Raising a 2-RDM bound without knowing the answer: 8 electrons in 8 orbitals of 2-azabutadiene with its C1–C2 bond stretched to 2.05 Å

2-azabutadiene (C₃H₅N, SMILES C=CN=C, with its heavy atoms numbered from the left), with its C1–C2 bond stretched from 1.33 to 2.05 Å. Bond lengths in Å: N–C4 1.25; C4–H8 1.08. We keep 8 electrons in 8 atom-centred combinations of RHF/6-31G orbitals, and freeze the other 22. They are 1 = sp(C4→H8), 2 = s(H8), 3 = sp(C1→C2), 4 = sp(C2→C1), 5 = p(N), 6 = p(C4), 7 = p(C1), 8 = p(C2).

H = Σ h_pq E_pq + ½ Σ (pq|rs)(E_pq E_rs − δ_qr E_ps), where E_pq = a_p†a_q + b_p†b_q, and a and b annihilate up and down electrons. Our bounds are for this finite model, defined by these rounded integrals, with h_pq = h_qp, (pq|rs) = (qp|rs) = (rs|pq) and all others zero. Repulsion integrals under 3 were replaced by their mean field. All energies are in millihartree.
h11 = −2587, h22 = −2020, h33 = −2239, h44 = −2536, h55 = −2427, h66 = −2421, h77 = −1977, h88 = −2288, h12 = −417, h13 = 7, h14 = −13, h15 = 4, h16 = 5, h17 = 2, h18 = 1, h23 = 3, h24 = −5, h25 = −1, h26 = 2, h28 = −9, h34 = −193, h35 = −10, h36 = 2, h37 = −15, h38 = 2, h45 = 73, h46 = −6, h47 = −6, h48 = 11, h56 = −137, h57 = 4, h58 = −80, h67 = −10, h68 = −1, h78 = −12
(11|11) = 818, (11|22) = 500, (11|33) = 152, (11|44) = 198, (11|55) = 339, (11|66) = 613, (11|77) = 143, (11|88) = 205, (22|22) = 817, (22|33) = 122, (22|44) = 151, (22|55) = 245, (22|66) = 375, (22|77) = 116, (22|88) = 157, (33|33) = 679, (33|44) = 377, (33|55) = 196, (33|66) = 162, (33|77) = 526, (33|88) = 290, (44|44) = 714, (44|55) = 310, (44|66) = 209, (44|77) = 294, (44|88) = 554, (55|55) = 749, (55|66) = 353, (55|77) = 178, (55|88) = 341, (66|66) = 608, (66|77) = 151, (66|88) = 216, (77|77) = 539, (77|88) = 244, (88|88) = 577
(12|12) = 14, (16|16) = 69, (26|26) = 4, (34|34) = 10, (37|37) = 45, (48|48) = 62, (56|56) = 6, (58|58) = 4, (78|78) = 4
(11|12) = 3, (11|13) = 3, (11|14) = 7, (11|17) = 3, (11|18) = 6, (11|37) = 4, (11|48) = 7, (11|56) = −15, (11|67) = 4, (11|78) = −4, (22|12) = 25, (22|14) = 4, (22|18) = 3, (22|24) = −3, (22|28) = −5, (22|48) = 3, (22|56) = −6, (22|78) = −3, (33|12) = −3, (33|16) = −3, (33|34) = −6, (33|37) = −5, (33|38) = 5, (33|45) = 3, (33|48) = −4, (33|67) = 3, (33|78) = −6, (44|12) = −6, (44|24) = −3, (44|28) = −3, (44|45) = 6, (44|48) = −6, (44|58) = −5, (44|68) = 3, (44|78) = −10, (55|12) = −8, (55|13) = 3, (55|17) = 3, (55|18) = −3, (55|23) = −3, (55|24) = 5, (55|27) = −3, (55|28) = 6, (55|34) = −7, (55|37) = 4, (55|38) = −8, (55|45) = 5, (55|46) = −4, (55|47) = −4, (55|56) = −16, (55|58) = −8, (55|67) = 3, (55|78) = −17, (66|12) = −10, (66|14) = 5, (66|18) = 4, (66|37) = 4, (66|48) = 7, (66|56) = −9, (66|67) = 4, (66|78) = −4, (77|12) = −3, (77|34) = −9, (77|38) = 4, (77|47) = 3, (77|67) = 3, (77|78) = −8, (88|12) = −6, (88|28) = −3, (88|34) = −8, (88|48) = −12, (88|56) = −4, (88|58) = −4, (88|78) = −16
(15|16) = −5, (16|26) = 3, (34|78) = 4, (37|38) = 3, (37|48) = 11, (38|48) = 3

We want a good lower bound on the energy E of the lowest singlet, and will compare with a trial state only at the end. The variational 2-RDM (two-electron reduced density matrix) lower bound, or bootstrap, is a semidefinite program. Its unknowns are the one- and two-body moments (expectation values), and it minimizes ⟨H⟩ under conditions that the true state meets. The moments that it finds, the minimizer, need not be those of any state. They can be taken real, and averaged over spin rotations. We start with the sum rules ⟨N⟩ = 8, ⟨E_pq N⟩ = 8⟨E_pq⟩ and ⟨S²⟩ = 0, and with ⟨O†O⟩ ≥ 0 for every O that removes two electrons (the P condition), adds two (Q) or moves one (G). At each step we try further conditions, going on to larger ones, up to a limit, if none gains much. We shortlist them by their results, and from that list keep the cheapest that gains at least three quarters as much as the best.

For orbital 1, say, α1 = a1†a1, β1 = b1†b1, α1′ = 1 − α1, n1 = E11, q1 = n1 − 1, and S1 is its spin. Numbers are computed in floating point unless they are called proved. Proved bounds are rounded outwards. Unproved energies and gains can be off by 1 in their last digit, as we round them so that they add up. Working uses the printed numbers, an expectation value given without working uses the unrounded moments, and a 0 may be a small number rounded.

Step 1. P, Q and G give −12239.865. We show a few of the moments, rounded, in units of 10⁻⁴.
moment | meaning | minimizer
q1 | excess electrons in sp(C4→H8) | 1301
q2 | excess electrons in s(H8) | −1298
q5 | excess electrons in p(N) | 897
q1q2 | excess electrons in sp(C4→H8) times excess electrons in s(H8) | −4173
q3q4 | excess electrons in sp(C1→C2) times excess electrons in sp(C2→C1) | −3311
q5q6 | excess electrons in p(N) times excess electrons in p(C4) | −2617
S7·S8 | spin correlation of p(C1) and p(C2) | −5291
S3·S4 | spin correlation of sp(C1→C2) and sp(C2→C1) | −4695
S5·S6 | spin correlation of p(N) and p(C4) | −4641
E21 | an electron from sp(C4→H8) to s(H8) | 9703
E43 | an electron from sp(C1→C2) to sp(C2→C1) | 8913
E34E87 | electrons from sp(C2→C1) to sp(C1→C2) and from p(C1) to p(C2) | 8606

Erdahl's T1 condition is ⟨O†O + OO†⟩ ≥ 0 for any sum O of products of three annihilators. The three-body terms cancel. T2 is like T1, but for products of a creator followed by two annihilators. The negative eigenvalues of the whole T1 matrix, over spin orbitals, add up to −5247 in those units, with most weight on products of the orbitals 568 (4%), 347 (4%), 348 (4%) and 345 (4%). Those of T2 add up to −25616, led by 8†34 (2%), 6†56 (1%), 5†56 (1%) and 7†34 (1%).

To find the numbered tests, we scan thousands of simple inequalities at the minimizer, and pick a few that it breaks, favouring short ones with a large estimated gain.

(1) X = α1 + α2 − β7 takes integer values, so X(X − 1) ≥ 0.
⟨½X(X − 1)⟩ = ⟨β7 + α1α2 − α1β7 − α2β7⟩ = 5284 + 5 − 3033 − 2264 = −8, which is impossible.

(2) This tests the amplitude for moving two electrons from s(H8) and p(N) to sp(C4→H8) and p(C4) with the T1 operators u = a1a2b6, v = a1b2a6 and w = a2b2a5, writing (u,v) for ⟨u†v + vu†⟩.
(u,u) = ⟨α1α2β6 + α1′α2′β6′⟩ = ⟨1 − α1 − α2 − β6 + α1α2 + α1β6 + α2β6⟩ = 10000 − 5650 − 4351 − 4601 + 5 + 2431 + 2168 = 2
(v,v) = ⟨α1β2α6 + α1′β2′α6′⟩ = ⟨1 − α1 − β2 − α6 + α1β2 + α1α6 + β2α6⟩ = 10000 − 5650 − 4351 − 4601 + 2909 + 2645 + 2168 = 3120
(w,w) = ⟨α2β2α5 + α2′β2′α5′⟩ = ⟨1 − α2 − β2 − α5 + α2β2 + α2α5 + β2α5⟩ = 10000 − 4351 − 4351 − 5449 + 1439 + 2411 + 2253 = 1952
(u,v) = ⟨−a2†b6†b2a6⟩ = −215
(u,w) = ⟨a1†b6†b2a5⟩ = −90
(v,w) = ⟨a1†a6†a5a2⟩ = 2006
For O = 20u + 2v − w, (O,O) = 400(2) + 4(3120) + 1952 + 80(−215) − 40(−90) − 4(2006) = −6392, which is impossible.

T2′ extends T2 by letting each of its two squares add its own single annihilators, on any of the same orbitals, to O. Braces limit O to some orbitals. Three sets in braces give the orbitals for each of O's three factors. Doublet or quartet limits O to that spin.
A condition's cost is its number of Lagrange multipliers: one for an equation or inequality, and r(r + 1)/2 for each spin block with r rows, which makes 6304 for P, Q and G. Its least eigenvalue is that of its matrix at the current minimizer, in the moments' units, with a row for each distinct product of operators. Its gain is the rise in the bound when we add it and solve again.
To search for good orbitals for a type of condition, we estimate the gains of many choices, solve with up to three of the most promising, and list the best. Other candidates may just take the orbitals of a numbered test. In all we solve with 9 conditions, and list 6.
condition | cost | least eigenvalue | gain
(1) alone | 1 | – | 0.013
T1 on {2}{1,2}{5,6} | 24 | −32 | 0.647
T2 on {5,7,8}†{4}{3,5} | 99 | −18 | 0.035
quartet T1 on {3,4,5,6,7,8} | 210 | −44 | 1.011
T1 on {1,2,5,6} | 220 | −33 | 1.038
T2′ on {5,6,8}†{4}{3,5,6} | 451 | −22 | 0.083
We keep quartet T1 on {3,4,5,6,7,8}, and the bound rises to −12238.854.

Step 2. From here on we mostly pick moments that have changed a lot, or that a test below depends on.
moment | meaning | last minimizer | minimizer
S5·S8 | spin correlation of p(N) and p(C2) | −1037 | −923
S6·S7 | spin correlation of p(C4) and p(C1) | −1263 | −1156
S7·S8 | spin correlation of p(C1) and p(C2) | −5291 | −5406
E65 | an electron from p(N) to p(C4) | 8353 | 8394
E87 | an electron from p(C1) to p(C2) | 6840 | 6884

The negative eigenvalues of T1 add up to −4751, led by 568 (3%), 567 (3%), 388 (3%) and 456 (3%). Those of T2 add up to −25349, led by 7†38 (2%), 8†47 (2%), 6†56 (1%) and 5†56 (1%).

We solve with 8 conditions, and list 4.
condition | cost | least eigenvalue | gain
T1 on {1,2,5,6} | 220 | −30 | 0.878
T1 on {5,7,8}{5,7,8}{3,4,6,7,8} | 685 | −86 | 1.822
T2 on {6,8}†{3,5,7}{4,6,8} | 837 | −53 | 0.646
T2′ on {4,5,6,8}†{6,8}{5,6,8} | 898 | −68 | 0.475
We keep T1 on {5,7,8}{5,7,8}{3,4,6,7,8}, and the bound rises to −12237.032.

Step 3.
moment | meaning | last minimizer | minimizer
S5·S7 | spin correlation of p(N) and p(C1) | 548 | 466
S5·S8 | spin correlation of p(N) and p(C2) | −923 | −826
S6·S7 | spin correlation of p(C4) and p(C1) | −1156 | −1051
E54 | an electron from sp(C2→C1) to p(N) | −1612 | −1637
E65 | an electron from p(N) to p(C4) | 8394 | 8429

The negative eigenvalues of T1 add up to −4067, led by 345 (3%), 348 (3%), 346 (3%) and 126 (3%). Those of T2 add up to −20747, led by 6†56 (2%), 8†34 (2%), 7†34 (2%) and 5†56 (1%).

We solve with 8 conditions, and list 4.
condition | cost | least eigenvalue | gain
quartet T1 on {1,2,3,5,6,7} | 210 | −9.5 | 0.131
T2′ on {4,5,7}†{3}{3,4,7} | 297 | −6.2 | 0.021
T1 on {3,4,5,7,8} | 875 | −66 | 1.965
T1 on {3,4}{3,7,8}{4,5,6,7,8} | 925 | −71 | 1.924
We keep T1 on {3,4,5,7,8}, and the bound rises to −12235.067.

Step 4.
moment | meaning | last minimizer | minimizer
S3·S4 | spin correlation of sp(C1→C2) and sp(C2→C1) | −4662 | −4599
S3·S6 | spin correlation of sp(C1→C2) and p(C4) | −431 | −395
E43 | an electron from sp(C1→C2) to sp(C2→C1) | 8908 | 8931
E65q1 | an electron from p(N) to p(C4), times excess electrons in sp(C4→H8) | 1144 | 1165
E65q2 | an electron from p(N) to p(C4), times excess electrons in s(H8) | −1125 | −1112

The negative eigenvalues of T1 add up to −4181, led by 126 (4%), 125 (3%), 346 (3%) and 348 (3%). Those of T2 add up to −20568, led by 6†56 (2%), 5†56 (1%), 4†34 (1%) and 3†34 (1%).

(3) This tests the amplitude for moving two electrons from s(H8) and p(N) to sp(C4→H8) and p(C4) with the T1 operators u = a1a2b6, v = a1a2b5, w = b1a2a6 and x = a2b2a5.
(u,u) = ⟨α1α2β6 + α1′α2′β6′⟩ = ⟨1 − α1 − α2 − β6 + α1α2 + α1β6 + α2β6⟩ = 6
(v,v) = ⟨α1α2β5 + α1′α2′β5′⟩ = ⟨1 − α1 − α2 − β5 + α1α2 + α1β5 + α2β5⟩ = 9
(w,w) = ⟨β1α2α6 + β1′α2′α6′⟩ = ⟨1 − β1 − α2 − α6 + β1α2 + β1α6 + α2α6⟩ = 2691
(x,x) = ⟨α2β2α5 + α2′β2′α5′⟩ = ⟨1 − α2 − β2 − α5 + α2β2 + α2α5 + β2α5⟩ = 1957
(u,v) = ⟨−b6†b5 + b6†b5α1 + b6†b5α2⟩ = 12
(u,w) = ⟨−a1†b6†b1a6⟩ = 212
(u,x) = ⟨a1†b6†b2a5⟩ = −94
(v,w) = ⟨−a6†b1†b5a1⟩ = 15
(v,x) = ⟨a5†b2†b5a1⟩ = −23
(w,x) = ⟨−a6†b1†b2a5⟩ = −1938
For O = 20u − 8v − 3w − 2x, (O,O) = 400(6) + 64(9) + 9(2691) + 4(1957) − 320(12) − 120(212) − 80(−94) + 48(15) + 32(−23) + 12(−1938) = −10009, which is impossible.

Three-positivity is ⟨O†O⟩ ≥ 0 for every O with terms of degree one and three, with the three-body moments as new unknowns. Higher moments are chosen to make the least eigenvalue as large as possible, even where kept conditions share them.
We solve with 12 conditions, and list 8.
condition | cost | least eigenvalue | gain
(3) alone | 1 | – | 0.257
T1 on {1,2,5,6} | 220 | −28 | 0.661
T2 on {3,4,5}†{5,6}{5,6,8} | 345 | −9.4 | 0.002
T2′ on {4,5,6,8}†{6}{5,6,8} | 442 | −23 | 0.160
quartet T1 on {1,2,3,5,6,7,8} | 630 | −29 | 0.317
T1 on {1,2,5,6,8} | 875 | −32 | 1.190
T1 on {3,4}{3,7,8}{4,5,6,7,8} | 925 | −28 | 0.132
three-positivity on {1,2,6} | 1094 | −31 | 0.764
The last addition has cut the gain of T1 on {3,4}{3,7,8}{4,5,6,7,8} from 1.924 to 0.132. We keep T1 on {1,2,5,6,8}, and the bound rises to −12233.877.

Step 5.
moment | meaning | last minimizer | minimizer
q1q2 | excess electrons in sp(C4→H8) times excess electrons in s(H8) | −4167 | −4200
S1·S6 | spin correlation of sp(C4→H8) and p(C4) | 317 | 251
S1·S7 | spin correlation of sp(C4→H8) and p(C1) | −69 | −32
E21 | an electron from sp(C4→H8) to s(H8) | 9699 | 9712
E65 | an electron from p(N) to p(C4) | 8438 | 8464

The negative eigenvalues of T1 add up to −3882, led by 346 (3%), 125 (3%), 345 (3%) and 347 (3%). Those of T2 add up to −19204, led by 6†56 (2%), 5†56 (1%), 3†34 (1%) and 4†34 (1%).

(4) This tests the amplitude for moving an electron from sp(C4→H8) to sp(C2→C1) with the T1 operators u = a1a2a6, v = a1a5a6 and w = a2a4a6.
(u,u) = ⟨α1α2α6 + α1′α2′α6′⟩ = ⟨1 − α1 − α2 − α6 + α1α2 + α1α6 + α2α6⟩ = 2
(v,v) = ⟨α1α5α6 + α1′α5′α6′⟩ = ⟨1 − α1 − α5 − α6 + α1α5 + α1α6 + α5α6⟩ = 269
(w,w) = ⟨α2α4α6 + α2′α4′α6′⟩ = ⟨1 − α2 − α4 − α6 + α2α4 + α2α6 + α4α6⟩ = 2569
(u,v) = ⟨−a5†a2 + a5†a2α1 + a5†a2α6⟩ = 13
(u,w) = ⟨a4†a1 − a4†a1α2 − a4†a1α6⟩ = 82
(v,w) = ⟨a1†a5†a4a2⟩ = −403
For O = 20u − 2v − w, (O,O) = 400(2) + 4(269) + 2569 − 80(13) − 40(82) + 4(−403) = −1487, which is impossible.

We can ask that a few orbitals have a positive reduced density matrix, with only the electron numbers and spins that the other orbitals can complete. Its higher moments are new unknowns, shared with any other condition on those orbitals. A density matrix has a row for each allowed state.
We solve with 16 conditions, and list 10.
condition | cost | least eigenvalue | gain
(4) alone | 1 | – | 0.064
T1 on {6}{1,4}{2,5} | 46 | −3.9 | 0.083
T1 on {3,4,5,6,8} | 875 | −75 | 0.555
three-positivity on {1,2,6} | 1094 | −5.6 | 0.082
T2′ on {4,5,6,8}†{6,8}{4,5,6,8} | 1806 | −51 | 0.538
density matrices of {3,4,5,7} and {4,5,6,8} | 1890 | −1.7 | 1.518
T2 on {4,5,6,8}†{4,6,8}{5,6,8} | 1896 | −34 | 0.290
T1 on {3,4,5,6,7,8} | 2695 | −108 | 1.577
T2′ on {3,4,5,6,8}†{3,5,6}{4,5,6} | 3705 | −122 | 0.572
T2 on {3,4,5,6}†{4,5,6}{3,4,5,6,8} | 4236 | −79 | 0.370
We keep the density matrices of {3,4,5,7} and {4,5,6,8}, and the bound rises to −12232.359.

We stop here, at our limit of five steps.

How much is still missing? The bound has risen by 7.506, while the sum of T2's negative eigenvalues, in units of 10⁻³, has gone from −2562 to −1645. But that sum can't see what T2 itself misses, so a small one doesn't mean a small gap. To know, we need an upper bound.
A configuration lists the number of electrons in each orbital. The upper bound comes from a trial state, here the lowest singlet eigenvector, at −12226.598. Its main configurations, with their weights rounded down, are 11111111 20.4%, 20111111 9.5%, 02111111 5.2%, 11021111 5.2%, 11112011 5.1%, 11201111 4.4%. So the gap was 13.267 and is now 5.761, with 57% of it closed.

These five additions cost 4535. Leaving out each addition in turn would lose 0.078, 0.177, 0.655, 1.266 and 1.518. For comparison, P, Q and G would leave 3.680 with all of T1 at a cost of 15792, or 0.905 with all of T2′ at a cost of 164856.

For the conditions that we kept, the Lagrange multipliers write H as a constant plus terms with nonnegative expectation values (a sum-of-squares certificate, too long to print). Rounding them and the trial state, checking in exact arithmetic and rounding the result outwards proves −12232.360 ≤ E ≤ −12226.598.
Evaluating the certificate in the trial state shows where the remaining gap is, rounded so as to add up: 0.680 in P, 0.221 in Q, 2.854 in G, 0.133 in quartet T1 on {3,4,5,6,7,8}, 0.280 in T1 on {5,7,8}{5,7,8}{3,4,6,7,8}, 0.528 in T1 on {3,4,5,7,8}, 0.367 in T1 on {1,2,5,6,8} and 0.698 in the density matrices of {3,4,5,7} and {4,5,6,8}.